Enclosing the natural occupation numbers of phenylacetylene

Phenylacetylene, C₈H₆, is the planar ring C(CCH)–CH–CH–CH–CH–CH, numbered 1 to 6 in that order, with C7–C8 on C1. The ring atoms lie on a circle in the yz plane, with z pointing from its centre to C1 and numbers increasing from +z towards +y, and outside bonds are radial. Its bonds, and their symmetric copies, are C1–C2 = 1.41, C2–C3 = 1.40, C3–C4 = 1.40, C1–C7 = 1.43, C7–C8 = 1.21 and C–H = 1.09 Å. Ĥ is the Coulomb Hamiltonian of 8 π electrons (46 more are frozen) in 8 orbitals: π₁² π₂² π₃² π₄² of Hartree–Fock (RHF) in cc-pVDZ, and the 4 virtual π combinations closest to the STO-3G space. Its rounded integrals define a finite-basis problem, not the continuum one. Energies are in mEh, with totals counted from E(RHF) = −306.400 Eh. The Fock levels are π₁ −520 (24% on C1), π₂ −425 (34% on C7), π₃ −343, π₄ −317, π₅ 192, π₆ 232, π₇ 373 (28% on C7) and π₈ 489 (24% on C1). Percentages are uncertified weights of orbitals on atoms and, below, of vectors in excitations i → a of the RHF determinant (only the largest are listed).

ψ is the lowest of 924 ¹A₁ states (in C₂v), and n₁ ≥ … ≥ n₈ are the eigenvalues of its spin-summed one-electron density matrix. Given sharp floors L under its energy and β under the next level, bound them from the energies E and occupations of trial states φ: the normalized Møller–Plesset wavefunctions through a given order. Bounds are rounded outwards. Widths are taken from the printed bounds; other table entries, intermediate steps and diagnostics use unrounded values.

As an exception, sums of occupations come from their rounded bounds. The margin (±) from Weyl's inequality is rounded up.

The second ¹A₁ level (22% π₂ → π₅), rounded down, is β = 256. A verified Cholesky factorization of Ĥ − β plus a rank-one term proves that only ψ lies below it (this step needs the whole matrix, and is not timed below). A converged Temple bound gives L ≈ −88.9952. By Eckart, the angle between φ and ψ has sin²θ ≤ (E − L)/(β − L). Half of any orbital's occupation is a probability, sin²α, and no measurement separates two states by more than their angle, so α moves by at most θ. By min–max this holds for each n_k.

Order 2 lies 6.1834 above L, so θ ≤ arcsin √(6.1834/344.995) ≈ 0.1343. Its n₅ = 0.0503 has α = 0.1593, so ψ's lies between 2 sin²(0.1593 − θ) and 2 sin²(0.1593 + θ), in [0.001, 0.168]. Its n₄ = 1.9533 has α = 1.4174, so ψ's lies between 2 sin²(1.4174 − θ) and 2 sin²(1.4174 + θ), in [1.839, 2]. Weyl's inequality with the trace distance gives only n₅ = 0.0503 ± 0.268, which does not even prove it positive. The last column divides by the uncertified true n₅ = 0.0873.
φ | dimension | ms to find φ | E − L | θ ≤ | true θ (uncertified) | n₄ of φ | of ψ | n₅ of φ | of ψ | width/n₅
RHF | 1 | <0.1 | 89.0 | 0.533 | 0.35 | 2 | [1.484, 2] | 0 | [0, 0.516] | 5.9
order 1 | 87 | 1 | 20.1 | 0.244 | 0.18 | 1.9745 | [1.755, 2] | 0.0274 | [0, 0.250] | 2.9
order 2 | 625 | 3 | 6.18 | 0.135 | 0.10 | 1.9533 | [1.839, 2] | 0.0503 | [0.001, 0.168] | 1.9
order 3 | 913 | 4 | 2.01 | 0.0765 | 0.056 | 1.9387 | [1.875, 1.981] | 0.0656 | [0.022, 0.131] | 1.2
order 4 | 924 | 4 | 0.647 | 0.0434 | 0.031 | 1.9294 | [1.893, 1.958] | 0.0751 | [0.045, 0.112] | 0.77
order 6 | 924 | 6 | 0.0586 | 0.0131 | 0.0086 | 1.9204 | [1.909, 1.931] | 0.0841 | [0.073, 0.095] | 0.25
order 8 | 924 | 8 | 0.00420 | 0.00349 | 0.0021 | 1.9177 | [1.9149, 1.9205] | 0.0867 | [0.0838, 0.0896] | 0.066

With order 8's θ ≤ 0.00349:
occupation | φ's natural orbital | in φ | α | in ψ
n₁ | 99% π₁ | 1.9665 | 1.4409 | [1.9646, 1.9683]
n₂ | 96% π₂ | 1.9514 | 1.4142 | [1.9491, 1.9535]
n₃ | 100% π₃ | 1.9226 | 1.3728 | [1.9199, 1.9254]
n₄ | 96% π₄ | 1.9177 | 1.3665 | [1.9149, 1.9205]
n₅ | 100% π₅ | 0.0867 | 0.2097 | [0.0838, 0.0896]
n₆ | 100% π₆ | 0.0780 | 0.1988 | [0.0753, 0.0808]
n₇ | 95% π₇ | 0.0468 | 0.1536 | [0.0447, 0.0490]
n₈ | 95% π₈ | 0.0303 | 0.1234 | [0.0286, 0.0321]

The weak occupations, from n₅ on, add up to [0.232, 0.252], while 8 less the others gives [0.232, 0.252]. Between 0.02 and 1.98, a common rule for choosing active orbitals, lie n₁ to n₈, and provably no others. Lowering L by 0.1 would widen n₅ to [0.073, 0.102], by 1 to [0.048, 0.136] and by 10 to [0.003, 0.273].